Closed-form bounds for a 15-site piece of the square lattice in the Hubbard model

The sites, with one orbital each, lie on a square grid:

 1   2   3
     4   5   6
     7   8   9  10
            11  12  13
                14  15

The 19 nearest-neighbour bonds are 1–2–3, 4–5–6, 7–8–9–10, 11–12–13, 14–15, 2–4, 3–5, 4–7, 5–8, 6–9, 9–11, 10–12, 12–14 and 13–15. The Hamiltonian is H = −t Σ hᵢⱼ + U Σ nᵢ↑nᵢ↓, where hᵢⱼ = Σσ (c†ᵢσ cⱼσ + h.c.) hops along a bond. Here t = 1 and U = 6, so energies are in units of t.

We bracket E₀, the lowest energy of this finite lattice model with 15 electrons, from the bond graph and its spectrum. Working figures are rounded, while bounds come from interval arithmetic.

Bounds are rounded outwards (lower ones down, upper ones up), and working figures to the nearest. Gaps and percentages come from the printed bounds.

The graph is bipartite, with the nine sites 1, 3, 4, 6, 8, 10, 11, 13 and 14 on one sublattice and six on the other, so by Lieb's theorem the ground state has spin 3/2. Its adjacency matrix A has three zero eigenvalues, and the others are ±x, where y = x² solves y⁶ − 19y⁵ + 126y⁴ − 353y³ + 414y² − 180y + 16 = 0. So x = 2.8291, 2.4011, 1.7527, 1.1435, 0.8565 and 0.3430. Dropping the repulsion gives E₀ ≥ −2Σx ≥ −18.652.

Langer and Mattis's bound splits H − 22.5 by spin, into two copies of Tσ + 1.5Σsᵢ(nᵢσ − ½), where Tσ is one spin's hopping and sᵢ = 2nᵢ,−σ − 1 = ±1 is conserved. With s the diagonal matrix of those signs, each is at least −½tr√(A² + 2.25 − 1.5(As + sA)). Changing sign on one sublattice reverses only the last term, so by concavity it can be dropped:
E₀ ≥ 22.5 − tr√(A² + 2.25) ≈ 22.5 − 2(3.2022 + 2.8311 + 2.3069 + 1.8862 + 1.7273 + 1.5387) − 3×1.5 = −8.9848, and the certified bound is E₀ ≥ −8.985.

Counting closed walks avoids the eigenvalues. From tr A² = 38, Jensen's inequality gives E₀ ≥ 22.5 − 15√(38/15 + 2.25) ≥ −10.307. The graph has 19 bonds, 35 two-bond paths, 57 three-bond paths, 15 three-armed stars, five 4-cycles, 19 tailed 4-cycles and two 6-cycles, so tr A⁴ = 2×19 + 4×35 + 8×5 = 218 and tr A⁶ = 2×19 + 12×35 + 6×57 + 12×15 + 48×5 + 12×19 + 12×2 = 1472. The Gauss rule with these moments of y = x² has nodes at the roots of 913y² − 6898y + 4206, 0.669 and 6.886, with weights 10.502 and 4.498. It can only overestimate √(y + 2.25), whose fourth derivative is negative, so E₀ ≥ −9.039, which recovers 96% of the 1.322 that Jensen lost.

For upper bounds, let the two spins fill the negative levels of −A with opposite staggered potentials ±Δ. At Δ = 2.6, with ω = √(x² + Δ²), each eigenvalue ±x contributes −x²/ω to the hopping energy and Δ/ω to the total staggered moment.

x | eigenvalues | ω | x²/ω | Δ/ω
2.8291 | 2 | 3.842 | 2.083 | 0.677
2.4011 | 2 | 3.539 | 1.629 | 0.735
1.7527 | 2 | 3.136 | 0.980 | 0.829
1.1435 | 2 | 2.840 | 0.460 | 0.915
0.8565 | 2 | 2.737 | 0.268 | 0.950
0.3430 | 2 | 2.623 | 0.045 | 0.991
0.0000 | 3 | 2.600 | 0.000 | 1.000

The hopping energy is −10.930, and the moment per site is m = 0.8796. Each site's double occupancy is (1 − mᵢ²)/4, and uneven moments only lower the total, so this spin-density wave's repulsion is at most 22.5(1 − m²) ≈ 5.092, and E₀ ≤ −5.838. A self-consistent unrestricted determinant reaches −5.870, with |n↑ − n↓| = 0.95 (1), 0.91 (10, 11), 0.90 (3, 6, 7, 13, 14, 15), 0.86 (4, 8), 0.85 (2), 0.82 (5) and 0.81 (9, 12) on the sites in brackets.

A product of singlets puts the two-electron ground state on 2–4, 5–6, 7–8, 9–11, 12–14 and 13–15 (3 − √13 = −0.6056 each), and leaves one electron on each of sites 1, 3 and 10. The other 13 bonds average to zero, so E₀ ≤ −3.633.

With the unrestricted determinant, −8.985 ≤ E₀ ≤ −5.870, a gap of 53% of that state's binding energy from separate sites. Redoing the closed-form constructions at other U gives:

U | E₀ ≥ | ≤ spin-density wave | ≤ product of singlets | gap to the best of these
0.5 | −17.249 | −16.870 | −10.593 | 2.2%
1 | −16.024 | −15.151 | −9.369 | 5.8%
2 | −13.989 | −12.115 | −7.416 | 15%
4 | −11.026 | −8.056 | −4.970 | 37%
8 | −7.516 | −4.529 | −2.832 | 66%
16 | −4.395 | −2.345 | −1.477 | 87%